The best order of 7 unequal ions on a ring

7 classical particles move on a circle of radius 1: 3 of kind A (charge q = 1), 2 of kind B (charge q = 6) and 2 of kind C (charge q = 9). A pair at chord distance r adds qq′/r. Find the order in the ground state, and enclose its energy E₀.

Bounds, including the cost of other orders, are rounded outwards (lower ones down, upper ones up), and the closest rival's energy down and its slack up. Percentages come from the printed bounds.

Clusters first. Each pair is best off diametrically opposite, which gives AA 3 × 0.5, AB 6 × 3, AC 6 × 4.5, BB 1 × 18, BC 4 × 27, CC 1 × 40.5. So E₀ ≥ 213. The sum of a triple's three such pair energies has the minimum (certified as below) AAA 1.732 (×1), AAB 7.158 (×6), AAC 10.305 (×6), ABB 26.110 (×3), ABC 37.140 (×12), ACC 52.820 (×3), BBC 82.851 (×2), BCC 108.713 (×2). Each pair lies in 5 triples, and dividing the total by 5 gives E₀ ≥ 234.42. The 35 clusters of 4, divided by 10, give 252.19. The 21 clusters of 5, divided by 10, give 267.97.

In a fixed cyclic order a pair's angle θ stays between 0 and 2π, and with r = 2 sin(θ/2) its energy has a second derivative of at least (1/8)qq′. Under shifts δ with Σqδ = 0, the pairs' Taylor terms ½ × (1/8)qq′(δ − δ′)² add up to (33/16)Σqδ², as Σq = 33. So trial angles with net torques G (per radian) bound their whole order by E ≥ E_trial − Σ (4/33)G²/q. Take ABBACAC at 0, 43, 110, 153, 204, 257, 309 degrees. For each later particle, a row gives the distance, the pair energy and the torque on that particle, each calculated from the angles.
A₁ | 0.733, 8.186, 10.39 | 1.638, 3.662, 1.282 | 1.945, 0.514, 0.062 | 1.956, 4.601, −0.489 | 1.565, 0.639, −0.254 | 0.861, 10.453, −10.957
B₂ | 1.104, 32.612, 24.636 | 1.638, 3.662, 1.282 | 1.973, 27.375, 2.291 | 1.913, 3.137, −0.48 | 1.463, 36.918, −17.213
B₃ | 0.733, 8.186, 10.39 | 1.463, 36.918, 17.213 | 1.918, 3.129, 0.463 | 1.973, 27.375, −2.291
A₄ | 0.861, 10.453, 10.957 | 1.576, 0.635, 0.248 | 1.956, 4.601, 0.489
C₅ | 0.892, 10.085, 10.114 | 1.587, 51.049, 19.586
A₆ | 0.877, 10.265, 10.523
particle | G | slack
A₁ | −0.034 | 0.00014
B₂ | −0.126 | 0.00032
B₃ | 0.143 | 0.00041
A₄ | 0.04 | 0.00019
C₅ | 0.272 | 0.0010
A₆ | −0.432 | 0.023
C₇ | 0.137 | 0.00025
The rows' pair energies sum to 28.055 + 103.704 + 75.608 + 15.689 + 61.134 + 10.265. The minimum for ABBACAC is therefore in [294.429, 294.455].

trial for ABBACAC | lower | upper | gap/E₀
equal spacing | 267 | 298 | 11%
equilibrium rounded to 5° | 293.0 | 294.6 | 0.54%
equilibrium rounded to 1° | 294.429 | 294.455 | 0.0088%
equilibrium rounded to 0.1° | 294.45142 | 294.45217 | 0.00025%
Measured from the final upper bound, the cluster bounds leave 28%, 20%, 14% and 9.0%.

The closest rival, ABACABC, taken at 0, 43, 86, 137, 188, 231, 309, has the torques 0.0317, 0.135, 0.0221, −0.4669, −0.1565, 0.185, 0.2497, so it can't go below its energy less its slack, 294.5504 − 0.0080 = 294.5424. Certifying all 18 orders (up to rotation and reflection) at their equilibria, in interval arithmetic, took 0.04 s. The table has the lowest 14 and the highest two.
rank | order | spacings, each to the nearest degree | E, at least
1 | ABBACAC | 43, 67, 43, 51, 52, 52, 51 | 294.45206
2 | ABACABC | 43, 43, 51, 51, 43, 78, 51 | 294.5485
3 | ABABCAC | 43, 42, 42, 78, 53, 52, 51 | 294.695
4 | AACABBC | 22, 49, 51, 43, 68, 78, 49 | 294.836
5 | ABABACC | 43, 41, 41, 43, 51, 90, 51 | 295.032
6 | AACBABC | 22, 49, 78, 42, 42, 78, 49 | 295.034
7 | AABBCAC | 21, 40, 67, 78, 53, 52, 48 | 295.058
8 | AABCABC | 21, 40, 78, 51, 43, 78, 48 | 295.108
9 | AABCBAC | 21, 40, 78, 78, 43, 51, 48 | 295.128
10 | AABACBC | 21, 40, 43, 51, 79, 79, 48 | 295.193
11 | AABBACC | 21, 40, 67, 43, 51, 89, 48 | 295.350
12 | AABCACB | 20, 40, 77, 53, 53, 77, 40 | 295.407
13 | AAACBBC | 20, 20, 48, 78, 68, 78, 48 | 295.59
14 | AABABCC | 21, 40, 41, 42, 78, 90, 48 | 295.63
17 | AAABBCC | 20, 19, 39, 67, 78, 89, 47 | 296.28
18 | AAABCCB | 19, 19, 39, 77, 90, 77, 39 | 296.76
The first equilibrium's energy is at most 294.45207. So 294.45206 ≤ E₀ ≤ 294.45207, and the ground state is ABBACAC. Any inequivalent order costs at least 0.096 more, about 0.033% of E₀.